Weighted clusters for the spin-1/2 Heisenberg model in a field on the bond-decorated hyperoctagon lattice, h = 1.5

Spins 1/2 sit on the infinite hyperoctagon lattice with an extra site on every bond. Its 3D cell has ten sites (A1 to A4, B1 to B6), and B5(0,1,0) is B5 shifted by (0,1,0) cells. Each cell's twelve bonds are equivalent, with J = 1: A1–B1, A1–B5(0,1,0), A1–B6, A2–B1, A2–B2, A2–B3, A3–B2, A3–B4, A3–B5, A4–B3, A4–B4(−1,0,0), A4–B6(0,0,1).
H = Σ J Sᵢ·Sⱼ − h Σ Sᶻᵢ counts each bond once, with h = 1.5 and ħ = 1. Bound the ground-state energy per site, e.

Bounds are rounded outwards (lower ones down, upper ones up), and the levels in the term-by-term sum down; a tiny safety margin can shift even round values. Unless stated otherwise, gaps and percentages come from the printed numbers.

Let c be the mean of ⟨S·S⟩ over the bonds and m(A), m(B) those of ⟨Sᶻ⟩ over each letter's sites. Then e = 1.2 c − 0.6 m(A) − 0.9 m(B). Let each bond take the field 0.5 |J| from an A site and 0.75 |J| from a B site. One bond splits by its total Sᶻ, with levels −0.25 ± √0.265625, −0.375, 0.875. Term by term, e ≥ −(6/5) × 0.7654 > −0.9185.

Any state bounds e from above. These repeat a unit along the given cell vectors, perhaps with commuting or disjoint gates on top, so that interval arithmetic can evaluate them on the infinite lattice.
optimized unit | repeated by | e ≤
ten unentangled spins | (1,0,0) (0,1,0) (0,0,1) | −0.55 + 10⁻⁶
ten spins with 12 commuting gates exp(−iθSᶻSᶻ), one a bond, in local axes | (1,0,0) (0,1,0) (0,0,1) | −0.6198
one 10-site cluster | (1,0,0) (0,1,0) (0,0,1) | −0.6178
two 10-site clusters joined by two 4-site and two 3-site gates | (1,1,0) (1,0,1) (0,1,1) | −0.6400

For Anderson's cluster bound, spread one cell's total couplings, 12 for c, −6 for m(A) and −9 for m(B), over the matching terms in a cluster, to make an operator W. Averaged over its symmetry copies, ⟨W⟩ = 10e in the ground state, so e ≥ λ/10 for its lowest eigenvalue λ. The weights can be tuned, and other terms added with weights that cancel over equivalent places, since neither changes that average. These are six of 27 clusters tried with tuned weights, each the best trade-off of bound and simplicity in its size range, except III, picked as a weaker contrast:
I, A1 with its three neighbours and one further site: A1, B1, A2, B6, B5(0,1,0)
II, A1 with its three neighbours and three further sites: A1, B1, B6, B5(0,1,0), A2, A3(0,1,0), A4(0,0,−1)
III, B1 with its two neighbours and four further sites: B1, A1, A2, B2, B3, B6, B5(0,1,0)
IV, A1 with its three neighbours and five further sites: A1, B1, A2, B6, B5(0,1,0), A3(0,1,0), A4(0,0,−1), B2, B3
V, B1 with its two neighbours and eight further sites: B1, A1, A2, B2, B3, B6, B5(0,1,0), A3, A4, A3(0,1,0), A4(0,0,−1)
VI, A1 with its three neighbours and nine further sites: A1, B1, B6, B5(0,1,0), A2, A3(0,1,0), A4(0,0,−1), B2, B3, B2(0,1,0), B3(0,0,−1), B4(0,1,0), B4(−1,0,−1)

The table has certified lower bounds on e, with the number of free weights in brackets. The gap is from a row's best bound to the best trial state's energy, relative to that energy's magnitude, 0.6400.
cluster | sites | bonds | equal weights | tuned weights | added pair terms | added three-site terms | gap | seconds
I | 5 | 4 | −0.7756 | −0.6794 (4) | −0.6737 (10) | −0.6726 (16) | 5.1% | 0.2
II | 7 | 6 | −0.6961 | −0.6647 (2) | −0.6647 (4) | −0.6647 (5) | 3.9% | 0.3
III | 7 | 6 | −0.7186 | −0.6779 (2) | −0.6665 (6) | −0.6647 (11) | 3.9% | 0.6
IV | 9 | 8 | −0.7521 | −0.6633 (8) | −0.6593 (32) | −0.6591 (114) | 3.0% | 3
V | 11 | 10 | −0.7182 | −0.6579 (4) | −0.6534 (18) | −0.6529 (64) | 2.0% | 5
VI | 13 | 12 | −0.6980 | −0.6571 (4) | −0.6540 (14) | not run | 2.2% | 6
On V, tuned weights close 77% of the gap from −0.7182, added pair terms 5.8% and added three-site terms 0.64%.

Number the sites of V from 1 to 11. Each row's terms share its weight evenly.
for | terms | equal weight | mean in a ground state of that W | tuned weight
c | 1–2, 1–3 | 2.4 | −0.293 | 5.1
c | 2–6, 2–7, 3–4, 3–5 | 4.8 | −0.440 | 4.6
c | 4–8, 5–9, 6–11, 7–10 | 4.8 | 0.162 | 2.3
m(A) | 2, 3 | −2 | −0.251 | −4.8
m(A) | 8, 9, 10, 11 | −4 | 0.488 | −1.2
m(B) | 1 | −1.8 | 0.434 | −4
m(B) | 4, 5, 6, 7 | −7.2 | 0.404 | −5
Equal weights let c be −0.440 on 2–6 but 0.162 on the equivalent 4–8. Tuning gives these two terms the weights 1.2 and 0.58, and both means become −0.320 in a mixture of the tuned W's lowest states. For total Sᶻ = −1/2, 1/2, 3/2, 5/2, 7/2, W's lowest levels are −6.2488, −6.5248, −6.5792, −6.5558, −6.4834, and no other sector goes below the least of them. With these rounded weights, interval Cholesky factorization proves W ≥ −6.5793, so e ≥ −0.6580. The table's −0.6579 comes from a separate certificate, with the weights tuned to seven decimals.

That optimum still tells apart operators that the lattice makes equivalent. Added terms equalize the sets (a), (b) and (c) in turn, each the best of up to four tried, using three of the 14 further free weights.
set | added terms | mean just before its turn | weight
(a) | SˣSˣ + SʸSʸ on 2–8, 2–9, 3–10, 3–11 | 0.156 | −0.41
(a) | SˣSˣ + SʸSʸ on 8–9, 10–11 | 0.324 | 0.41
(b) | SˣSˣ + SʸSʸ on 2–3 | 0.174 | −0.58
(b) | SˣSˣ + SʸSʸ on 2–10, 2–11, 3–8, 3–9 | 0.185 | 0.58
(c) | Sᶻ₂Sᶻ₃ | −0.006 | −0.33
(c) | Sᶻ₂Sᶻ₁₀, Sᶻ₂Sᶻ₁₁, Sᶻ₃Sᶻ₈, Sᶻ₃Sᶻ₉ | 0.005 | 0.33
The seven earlier weights are now 3.54, 5.43, 3.03, −4.43, −1.57, −2.62, −6.38. With this rounding, W ≥ −6.5373, so e ≥ −0.6538, a gain of 0.0042. With unrounded weights, the three steps bring 90.4%, 5.4% and 4.2% of the gain. The table's −0.6534 comes from a separate certificate, with all 18 free weights tuned to seven decimals.

The best lower bound is the table's entry for V with added three-site terms, whose certificate isn't printed. So −0.6529 ≤ e ≤ −0.6400, which is 0.0900 to 0.1029 below the unentangled state's −0.55. Diagonalizing 10 sites with periods (1,0,0) (0,1,0) (0,0,1) gives an uncertified −0.6590, which the lower bound rules out for the infinite lattice.
uncertified mean | optimum of cluster V | best trial state | difference × coefficient in e
c | −0.3046 | −0.2909 | 0.0164
m(A) | 0.0061 | −0.0082 | 0.0086
m(B) | 0.3151 | 0.3287 | −0.0122
The last column adds up to 0.0128, which differs from cluster V's gap of 0.0129 owing to rounding.

Retuning cluster V, without added terms, at other values of h gives these bounds, beside its uncertified means:
h | e ≥ | c | m(A) | m(B)
0 | −0.4838 | −0.40 | 0.00 | 0.00
0.5 | −0.5237 | −0.39 | −0.19 | 0.29
1 | −0.5797 | −0.38 | −0.14 | 0.30
2 | −0.7734 | −0.18 | 0.16 | 0.36
2.5 | −0.9501 | 0.18 | 0.45 | 0.48
3.5 | −1.4501 | 0.25 | 0.50 | 0.50
Used as a trial state at another h, the original ground state has energy e + (−0.4 m(A) − 0.6 m(B))(h − 1.5), which can't be below that row's bound. Since e ≤ −0.6400, h = 2 gives 0.4 m(A) + 0.6 m(B) ≤ (−0.7734 + 0.6400)/(−0.5) ≤ 0.267 and h = 1 gives 0.4 m(A) + 0.6 m(B) ≥ (−0.5797 + 0.6400)/0.5 ≥ 0.120.